Do the charges −1, −1.1 and 1.2 bind at masses 1, 2/3 and 4?

In the 3D continuum (ħ = 1), three particles with masses 1, 2/3 and 4 and charges −1, −1.1 and 1.2 have
H = p₁²/2 + 3p₂²/4 + p₃²/8 + 1.1/r₁₂ − 1.2/r₁₃ − 1.32/r₂₃.
E is the bottom of the spectrum at zero total momentum.

Final and intermediate bounds are rounded outwards (lower ones down, upper ones up), with their coefficients rounded in the safe direction and the masses around a fixed centre up. Percentages come from the printed numbers.

1. The threshold. The atom 13 has reduced mass 0.8 and energy −0.576 and the atom 23 has reduced mass 4/7 and energy −2178/4375, so binding means E < −0.576. Far away, particle 2 feels −0.22/r, which guarantees some binding but not how much.

2. One exponential. Any state's mean energy bounds E from above. Put r₁₂ = x + y, r₁₃ = x + z, r₂₃ = y + z, with volume r₁₂r₁₃r₂₃ dx dy dz. For the weight exp(−αx − βy − γz), let Π = αβγ. In units of 1/Π³, the overlap (the integral of 1) is 2(α + β + γ)(αβ + αγ + βγ) − 4Π, and the integral of 1/r₁₂ is 2α²β² + (α + β + γ)Π. By parts, ψ = e^(−F) has ⟨p²⟩ = ⟨∇²F⟩/2. Between two exponentials with exponents a, b and a′, b′ at a particle, its p² gives (a + b)(a′ + b′) − (ab′ + a′b)(1 − cos θ), with θ the angle there, and the integral of 1 − cos θ₁ is 4α²(β + γ). Take ψ = exp(r₁₂/2 − 4r₁₃ − 2r₂₃).
ψ² has (α, β, γ) = (7, 3, 12), Π = 252 and overlap 2·22·141 − 4·252 = 5196. 1/r₁₂ gives 2·21² + 5544 = 6426, 1/r₁₃ gives 2·84² + 5544 = 19656 and 1/r₂₃ gives 2·36² + 5544 = 8136.
Then p₁² gives −(1/2)·6426 + 4·19656 = 75411, p₂² gives −(1/2)·6426 + 2·8136 = 13059 and p₃² gives 4·19656 + 2·8136 = 94896. The kinetic energy is (1/2)·75411 + (3/4)·13059 + (1/8)·94896 = 237447/4 and the net attraction is −1.1·6426 + 1.2·19656 + 1.32·8136 = 27258.12.
Multiplying the exponents by λ gives ⟨H⟩ ≤ 11.4246λ² − 5.24598λ. At λ ≈ 0.2296, E ≤ −5.24598²/(4·11.4246) ≤ −0.60221. That is 4.6% below −0.576.

3. Two exponentials. Take ψ = φ + χ, with φ = exp(−4r₁₃ − r₂₃) and χ = exp(r₁₂ − 3r₁₃ − 4r₂₃).
φ² has (α, β, γ) = (8, 2, 10), Π = 160 and overlap 2·20·116 − 4·160 = 4000. 1/r₁₂ gives 2·16² + 3200 = 3712, 1/r₁₃ gives 2·80² + 3200 = 16000 and 1/r₂₃ gives 2·20² + 3200 = 4000.
Then p₁² gives 4·16000 = 64000, p₂² gives 4000 and p₃² gives 4·16000 + 4000 = 68000. The kinetic energy is (1/2)·64000 + (3/4)·4000 + (1/8)·68000 = 43500 and the net attraction is −1.1·3712 + 1.2·16000 + 1.32·4000 = 20396.8.
φχ has (α, β, γ) = (6, 4, 12), Π = 288 and overlap 2·22·144 − 4·288 = 5184. 1/r₁₂ gives 2·24² + 6336 = 7488, 1/r₁₃ gives 2·72² + 6336 = 16704 and 1/r₂₃ gives 2·48² + 6336 = 10944. The three 1 − cos θ give 2304, 1152 and 5760.
Then p₁² gives 8·5184 + 4·2304 = 50688, p₂² gives 3·5184 + 1152 = 16704 and p₃² gives 35·5184 − 19·5760 = 72000. The kinetic energy is (1/2)·50688 + (3/4)·16704 + (1/8)·72000 = 46872 and the net attraction is −1.1·7488 + 1.2·16704 + 1.32·10944 = 26254.08.
χ² has (α, β, γ) = (4, 6, 14), Π = 336 and overlap 2·24·164 − 4·336 = 6528. 1/r₁₂ gives 2·24² + 8064 = 9216, 1/r₁₃ gives 2·56² + 8064 = 14336 and 1/r₂₃ gives 2·84² + 8064 = 22176.
Then p₁² gives −9216 + 3·14336 = 33792, p₂² gives −9216 + 4·22176 = 79488 and p₃² gives 3·14336 + 4·22176 = 131712. The kinetic energy is (1/2)·33792 + (3/4)·79488 + (1/8)·131712 = 92976 and the net attraction is −1.1·9216 + 1.2·14336 + 1.32·22176 = 36337.92.
Relative to φ², the other two have the weights 2·(5/9)³ = 250/729 and (10/21)³ ≈ 0.1079797. The sums are about 6482.67 for the norm, 69613.6 for the kinetic energy and 33324.0 for the attraction.
Multiplying the exponents by λ gives ⟨H⟩ ≤ 10.7385λ² − 5.14047λ. At λ ≈ 0.2393, E ≤ −5.14047²/(4·10.7385) ≤ −0.61517.

4. Bazley's lower bound. Since p₃² = (p₁ + p₂)² = 0.4p₁² − 2p₂²/3 + (5/3)(0.6p₁ + p₂)², the kinetic energy is at least that of masses 0.910 and 3/4 around a fixed centre. Without 1.1/r₁₂ the ground state is exp(−1.092r₁₃ − 0.99r₂₃), at −0.6552 − 0.6534 = −1.3086, and the next level is 0.49005 higher. The bare ground state has ⟨r₁₂⟩ = 3/2.184 + 3/1.98 − (3·1.092² + 7·1.092·0.99 + 3·0.99²)/(2·2.082³) ≤ 2.109, so by Cauchy–Schwarz 1.1/r₁₂ is at least 1.1/2.109 times its projector. That lifts this one state and leaves the next level where it is.
E ≥ −1.3086 + min(1.1/2.109, 0.49005) = −0.81855.

Result: −0.81855 ≤ E ≤ −0.61517. The system is bound by at least 0.61517 − 0.576 = 0.03917, or about 6.8% of the atom's binding energy. A large basis gives −0.61990 (uncertified), so the proof finds about 89% of the binding.
Step 3's state has ⟨1/r₁₂⟩ ≤ 0.269, ⟨1/r₁₃⟩ ≈ 0.859 and ⟨1/r₂₃⟩ ≈ 0.375. So it stays below −0.576 while the coefficient of 1/r₁₂ is under 1.1 + 0.03917/0.269 ≥ 1.24.

Second case. Three particles with masses 1, 2/3 and 4 and charges −1, −1.2 and 1.2 have
H = p₁²/2 + 3p₂²/4 + p₃²/8 + 1.2/r₁₂ − 1.2/r₁₃ − 1.44/r₂₃.

1. The threshold. The atom 13 has reduced mass 0.8 and energy −0.576 and the atom 23 has reduced mass 4/7 and energy −2592/4375, so binding means E < −2592/4375 ≈ −0.59246.

2. One exponential. Take ψ = exp(r₁₂/2 − 3r₁₃ − 2r₂₃).
ψ² has (α, β, γ) = (5, 3, 10), Π = 150 and overlap 2·18·95 − 4·150 = 2820. 1/r₁₂ gives 2·15² + 2700 = 3150, 1/r₁₃ gives 2·50² + 2700 = 7700 and 1/r₂₃ gives 2·30² + 2700 = 4500.
Then p₁² gives −(1/2)·3150 + 3·7700 = 21525, p₂² gives −(1/2)·3150 + 2·4500 = 7425 and p₃² gives 3·7700 + 2·4500 = 32100. The kinetic energy is (1/2)·21525 + (3/4)·7425 + (1/8)·32100 = 81375/4 and the net attraction is −1.2·3150 + 1.2·7700 + 1.44·4500 = 11940.
Multiplying the exponents by λ gives ⟨H⟩ ≤ 7.21410λ² − 4.23404λ. At λ ≈ 0.2935, E ≤ −4.23404²/(4·7.21410) ≤ −0.62125. That is 4.9% below −2592/4375.

3. Two exponentials. Take ψ = φ + 0.8χ, with φ = exp(r₁₂ − 4r₁₃ − 6r₂₃) and χ = exp(−7r₁₃ − 2r₂₃).
φ² has (α, β, γ) = (6, 10, 20), Π = 1200 and overlap 2·36·380 − 4·1200 = 22560. 1/r₁₂ gives 2·60² + 43200 = 50400, 1/r₁₃ gives 2·120² + 43200 = 72000 and 1/r₂₃ gives 2·200² + 43200 = 123200.
Then p₁² gives −50400 + 4·72000 = 237600, p₂² gives −50400 + 6·123200 = 688800 and p₃² gives 4·72000 + 6·123200 = 1027200. The kinetic energy is (1/2)·237600 + (3/4)·688800 + (1/8)·1027200 = 763800 and the net attraction is −1.2·50400 + 1.2·72000 + 1.44·123200 = 203328.
φχ has (α, β, γ) = (10, 7, 19), Π = 1330 and overlap 2·36·393 − 4·1330 = 22976. 1/r₁₂ gives 2·70² + 47880 = 57680, 1/r₁₃ gives 2·190² + 47880 = 120080 and 1/r₂₃ gives 2·133² + 47880 = 83258. The three 1 − cos θ give 10400, 5684 and 24548.
Then p₁² gives 21·22976 + 7·10400 = 555296, p₂² gives 10·22976 + 2·5684 = 241128 and p₃² gives 90·22976 − 50·24548 = 840440. The kinetic energy is (1/2)·555296 + (3/4)·241128 + (1/8)·840440 = 563549 and the net attraction is −1.2·57680 + 1.2·120080 + 1.44·83258 = 194771.52.
χ² has (α, β, γ) = (14, 4, 18), Π = 1008 and overlap 2·36·380 − 4·1008 = 23328. 1/r₁₂ gives 2·56² + 36288 = 42560, 1/r₁₃ gives 2·252² + 36288 = 163296 and 1/r₂₃ gives 2·72² + 36288 = 46656.
Then p₁² gives 7·163296 = 1143072, p₂² gives 2·46656 = 93312 and p₃² gives 7·163296 + 2·46656 = 1236384. The kinetic energy is (1/2)·1143072 + (3/4)·93312 + (1/8)·1236384 = 796068 and the net attraction is −1.2·42560 + 1.2·163296 + 1.44·46656 = 212067.84.
Relative to φ², the other two have the weights 1.6·(120/133)³ ≈ 1.175192 and 0.64·(25/21)³ ≈ 1.079797. The sums are about 74750.7 for the norm, 2285670 for the kinetic energy and 661212 for the attraction.
Multiplying the exponents by λ gives ⟨H⟩ ≤ 30.5773λ² − 8.84556λ. At λ ≈ 0.1446, E ≤ −8.84556²/(4·30.5773) ≤ −0.63972.

4. Bazley's lower bound. Since p₃² = (p₁ + p₂)² = 0.094p₁² − 47p₂²/453 + (500/453)(0.906p₁ + p₂)², the kinetic energy is at least that of masses 0.978 and 0.679 around a fixed centre. Without 1.2/r₁₂ the ground state is exp(−1.1736r₁₃ − 0.97776r₂₃), at −0.70416 − 0.7039872 = −1.4081472, and the next level is 0.5279904 higher. The bare ground state has ⟨r₁₂⟩ = 3/2.3472 + 3/1.95552 − (3·1.1736² + 7·1.1736·0.97776 + 3·0.97776²)/(2·2.15136³) ≤ 2.058, so by Cauchy–Schwarz 1.2/r₁₂ is at least 1.2/2.058 times its projector.
E ≥ −1.4081472 + min(1.2/2.058, 0.5279904) ≥ −0.88016.

Result: −0.88016 ≤ E ≤ −0.63972. The system is bound by at least 0.63972 − 2592/4375 ≥ 0.04726, or about 8.0% of the atom's binding energy. A large basis gives −0.64681 (uncertified), so the proof finds about 87% of the binding.
Step 3's state has ⟨1/r₁₂⟩ ≤ 0.318, ⟨1/r₁₃⟩ ≈ 0.753 and ⟨1/r₂₃⟩ ≈ 0.525. So it stays below −2592/4375 while the coefficient of 1/r₁₂ is under 1.2 + 0.04726/0.318 ≥ 1.34.